Two strictly correlated electrons in a Gaussian cloud with a Gaussian core

In continuous three-dimensional space, two electrons have a density ρ that is the sum of a part ∝ exp(−r²), holding 0.8, and a part ∝ exp(−r²/9), holding 1.2. Pairs at distance d repel with w = exp(−d/2)/d. V is the least mean repulsion of any plan, a joint distribution of the two positions with density ρ.

Bounds on the repulsion are rounded outwards (lower ones down, upper ones up). Gaps come from the printed numbers.

The distance is at most r₁ + r₂, with equality on opposite sides of the centre. Its mean is therefore at most ∫rρ ≈ 0.8·1.128 + 1.2·3.385 ≈ 4.964, and as w is falling and convex, V ≥ w(∫rρ) ≥ 0.0168. Convexity also makes it best to match small radii with large ones, since swapping partners brings two distances closer together whenever one pair has both larger radii. With N(r) the mean number within r, the optimal plan has N(r₁) = t and N(r₂) = 2 − t, for t uniform in (0, 1). The two radii meet at r = 2.08.

To bound its energy, cut t into K equal slices. Since w is convex, a pair's mean repulsion in a slice is at least w at its mean distance (Jensen), and at most the chord of w there, drawn across all distances that the positions' ranges allow (w at the least, if they are unbounded). For K = 5, with the chords from unrounded radii:
t | inner radius | outer radius | mean distance | repulsion ≥ | ≤
0 to 0.2 | 0 to 0.755 | 4.78 to ∞ | 0.5455 + 5.689 | 0.0071 | 0.0193
0.2 to 0.4 | 0.755 to 1.04 | 3.91 to 4.78 | 0.899 + 4.31 | 0.0141 | 0.0154
0.4 to 0.6 | 1.04 to 1.31 | 3.26 to 3.91 | 1.168 + 3.580 | 0.0196 | 0.0208
0.6 to 0.8 | 1.31 to 1.63 | 2.66 to 3.26 | 1.4589 + 2.9622 | 0.0247 | 0.0264
0.8 to 1 | 1.63 to 2.08 | 2.08 to 2.66 | 1.840 + 2.367 | 0.0290 | 0.0314

Averaging over the slices, with the last upper bound standing for V in gap/V:
K | V ≥ | V ≤ | gap/V | time
1 | 0.0168 | 0.1699 | 802% | <0.01 s
2 | 0.0183 | 0.0420 | 124% | <0.01 s
5 | 0.01890 | 0.02266 | 20% | <0.01 s
20 | 0.019074 | 0.019370 | 1.6% | 0.03 s
100 | 0.0190903 | 0.0191101 | 0.10% | 0.1 s
500 | 0.01909172 | 0.01909331 | 0.0083% | 0.7 s

The dual certificate is the Kantorovich potential u, with u′(r) = w′(r + f), where f is the partner's radius, and u(∞) = 0. Then u(r₁) + u(r₂) − w(d) is greatest on the plan, where it equals 0.0794, so V = ∫ρu − 0.0794. Uncertified values:
r | N(r) | f | w(r + f) | u(r) | u(f)
0.25 | 0.010 | 7.30 | 0.0030 | 0.0791 | 0.0033
0.44 | 0.049 | 6.11 | 0.0058 | 0.0786 | 0.0066
0.67 | 0.149 | 5.089 | 0.0098 | 0.0774 | 0.0117
0.9 | 0.299 | 4.30 | 0.0143 | 0.0755 | 0.0181
1.1 | 0.449 | 3.744 | 0.0183 | 0.0732 | 0.0244
1.3 | 0.596 | 3.274 | 0.0222 | 0.0703 | 0.0312
1.5 | 0.727 | 2.88 | 0.0256 | 0.0669 | 0.0380
1.8 | 0.885 | 2.408 | 0.0290 | 0.0608 | 0.0475
2.2 | 1.043 | 1.968 | 0.0299 | 0.0520 | 0.0572
3 | 1.313 | 1.44 | 0.0245 | 0.0358 | 0.0681
3.9 | 1.596 | 1.04 | 0.0171 | 0.0225 | 0.0740
5.1 | 1.853 | 0.667 | 0.0097 | 0.0116 | 0.0774